Exact dimer ground states of a spin-(1, 1, ½, ½, ½) chain with two dimers and a lone spin per cell

Each cell n ∈ ℤ has spins aₙ, bₙ, cₙ, dₙ and fₙ of lengths 1, 1, ½, ½ and ½ (ħ = 1), in that order. With Tₙ = aₙ + bₙ and Uₙ = cₙ + dₙ,

H = D + λV, D = Σₙ [0.5 Tₙ² + 0.5 Uₙ²], V = Σₙ [fₙ·Tₙ₊₁ + cₙ·Tₙ + fₙ·Uₙ + bₙ₊₁·Uₙ].

Singlets on these dimers have energy 0. Bracket the range −λ₋ ≤ λ ≤ λ₊ in which no state is lower.

Bounds are rounded outwards (lower ones down, upper ones up), but values after ≈ are rounded to the nearest. Percentages come from the printed bounds.

If C is a spin, or a sum of spins, outside a dimer of total spin T, and has length at most ℓ, then −r T²/2 ≤ C·T ≤ ℓ T²/2, with r = 1 for ℓ = ½ and ℓ + 1 otherwise, the triplet being the worst case. H ≥ 0 as long as each dimer's term in D pays for its terms in λV.

For λ > 0, the terms of V, grouped by dimer, obey (fₙ₋₁ + cₙ)·Tₙ ≥ −2 Tₙ²/2 and (fₙ + bₙ₊₁)·Uₙ ≥ −(5/2) Uₙ²/2, so λ₊ ≥ 2/5. H is also the sum of the translates of

0.5 T₂² + 0.475 U₁² + 0.025 U₂² + λ[f₁·T₂ + c₂·T₂ + f₁·U₁ + b₂·U₁],

which on c₁…d₂ first turns negative at |λ| = 0.5184 for total spin ½, 0.5750 for 3/2, 1.3281 for 5/2 and 21.3771 for 7/2 (and no sooner for any other), so λ₊ ≥ 0.518.

Any state with ⟨λV⟩ < 0 wins once |λ| > ⟨D⟩/|⟨V⟩|. Trial states that gained little or nothing are left out. As a product state that repeats every two cells, couple c₁ + a₂ (spin 3/2) with b₂ to total spin ½, pointing down, so that ⟨c₁·b₂⟩ = −5/6, ⟨a₂·b₂⟩ = −5/3, ⟨cᶻ₁⟩ = −5/18, ⟨aᶻ₂⟩ = −5/9 and ⟨bᶻ₂⟩ = 1/3; likewise c₂ + a₃ with b₃, pointing up; couple d₁ with f₁ to a singlet, so that ⟨d₁·f₁⟩ = −3/4; likewise d₂ with f₂. Per cell this has ⟨D⟩ = 13/12 and ⟨V⟩ = −533/324, so λ₊ ≤ 27/41 ≈ 0.6585. The best state of a finite run, with singlets and unpolarized lone spins elsewhere, gives λ₊ ≤ 0.5809 on c₁…b₂ (total spin ½), 0.5696 on c₁…d₂ (½), 0.5486 on f₁…b₃ (0) and 0.5450 on f₁…d₃ (0). Matrix-product states of bond dimension χ give λ₊ ≤ 1.0577/1.9430 ≤ 0.5444 (χ = 16). The shares printed above for c₁…d₂ are rounded, so its optimized bound below is higher. Sharing each term among its copies in a cluster, equally or optimally, gives these lower bounds on λ₊:

best cluster tried of each length | equal shares | optimized | short of 0.5444 by | time
c₁…c₂ | 0.4999 | 0.4999 | 8.2% | 0.03 s
c₁…d₂ | 0.337 | 0.520 | 4.5% | 0.04 s
a₁…c₂ | 0.333 | 0.528 | 3.0% | 0.1 s
a₁…d₂ | 0.289 | 0.5289 | 2.8% | 0.5 s
c₁…b₃ | 0.422 | 0.532 | 2.3% | 3 s

So 0.532 ≤ λ₊ ≤ 0.5444. The lower bound comes from the row c₁…b₃, and the upper from the state with χ = 16, by separate certificates that are not printed.

For λ < 0, the terms of −V, grouped by dimer, obey −(fₙ₋₁ + cₙ)·Tₙ ≥ −Tₙ²/2 and −(fₙ + bₙ₊₁)·Uₙ ≥ −(3/2) Uₙ²/2, so λ₋ ≥ 2/3. H is also the sum of the translates of

0.5 T₂² + 0.5 U₁² + λ[f₁·T₂ + c₂·T₂ + f₁·U₁ + b₂·U₁],

which on c₁…c₂ first turns negative at |λ| = 0.9323 for total spin 1, 0.8257 for 2, 0.8903 for 3 and 1.1429 for 4 (and no sooner for any other), so λ₋ ≥ 0.825.

As a product state that repeats every cell, couple d₁ + b₂ (spin 3/2) with a₂ to total spin ½, pointing up, so that ⟨d₁·a₂⟩ = −5/6, ⟨a₂·b₂⟩ = −5/3, ⟨dᶻ₁⟩ = 5/18, ⟨bᶻ₂⟩ = 5/9 and ⟨aᶻ₂⟩ = −1/3; point c₁, f₁ up. Per cell this has ⟨D⟩ = 11/9 and ⟨V⟩ = 25/18, so λ₋ ≤ 22/25 ≈ 0.8800. Finite runs give λ₋ ≤ 0.8705 on c₁…d₂ (total spin 3/2), 0.8679 on c₁…f₂ (2) and 0.8484 on c₁…b₃ (2). Matrix-product states give λ₋ ≤ 1.2963/1.5572 ≤ 0.8325 (χ = 8). Clusters give these lower bounds on λ₋:

best cluster tried of each length | equal shares | optimized | short of 0.8325 by | time
c₁…c₂ | 0.8257 | 0.8257 | 0.82% | 0.03 s
b₁…c₂ | 0.8257 | 0.8257 | 0.82% | 0.04 s
a₁…c₂ | 0.666 | 0.8264 | 0.73% | 0.1 s
f₁…c₃ | 0.776 | 0.8264 | 0.73% | 0.5 s
c₁…b₃ | 0.743 | 0.8271 | 0.65% | 2 s

So 0.8271 ≤ λ₋ ≤ 0.8325. The lower bound comes from the row c₁…b₃, and the upper from the state with χ = 8, by separate certificates that are not printed.